Onsager's bound for 56 ions in a round harmonic trap

56 classical point ions move in three dimensions: 6 of kind A (charge q = 1, stiffness s = 1) and 50 of kind B (charge q = 2, stiffness s = 4). A pair at distance r has the energy qq′/r, and the trap gives each particle qsρ²/2, where ρ is its distance from the centre. A charge 10 of the same sign is fixed at the centre. Enclose the lowest energy E₀.

Bounds are rounded outwards (lower ones down, upper ones up). Percentage gaps come from the printed bounds.

Onsager's idea is to smear each charge over a ball of radius a. By Newton's theorem that can only lower the repulsions, and it adds the self-energy 3q²/(5a). The result is a charged fluid, whose energy is convex in its density, so it can't lie below the fluid's equilibrium.

The fluid. A layer that encloses the charge y balances at ρ³ = y/s, and adds (3/2)(sy²)^(1/3) per unit charge, whose integral is 0.9(sy⁵)^(1/3). Stiffer kinds lie inside, with empty gaps between them.
kind | y | ρ | energy
B | 10 to 110 | 1.357 to 3.018 | 3541.55
A | 110 to 116 | 4.791 to 4.877 | 210.35
The total is 3751.90.

Smearing also raises a particle's trap energy by (3/10)qsa². The two costs are least at a³ = q/s, when the ball has the fluid's density, and then total 0.9q²/a. The table uses the unrounded a.
kind | a | cost each | cost in all
A | 1 | 0.9 | 5.40
B | 0.7937 | 4.53572 | 226.79
Subtracting 232.19 gives E₀ ≥ 3519.7.

The best of 300 numerical descents gives 3519.7 ≤ E₀ ≤ 3531.0. Its particles lie at these ρ:
kind | fluid | crystal | 2a | median distance to the nearest particle of any kind
A | 4.79–4.88 | 6 at 4.80 | 2.00 | 2.62
B | 1.36–3.02 | 6 at 1.63, 44 at 2.22–2.55 | 1.59 | 1.26

Overlapping balls account for 8.0% of the gap (uncertified, from unrounded values): 144 BB pairs within 1.59, the closest at 1.25. The rest is the smeared crystal's energy above the fluid's. Relative to the correlation energy, 220.9, by which the crystal undercuts the 3751.90 of the fluid, the gap is 5.1%. Other shapes, each at its best size, do no better:
smearing | lower bound | gap
hollow spheres | 3508.1 | 10%
Gaussian clouds | 3511.8 | 8.7%
balls of one radius, 0.798 | 3519.4 | 5.3%

By the virial theorem the trap holds a third of E₀, so in any ground state its energy is between 1173.2 and 1177.0.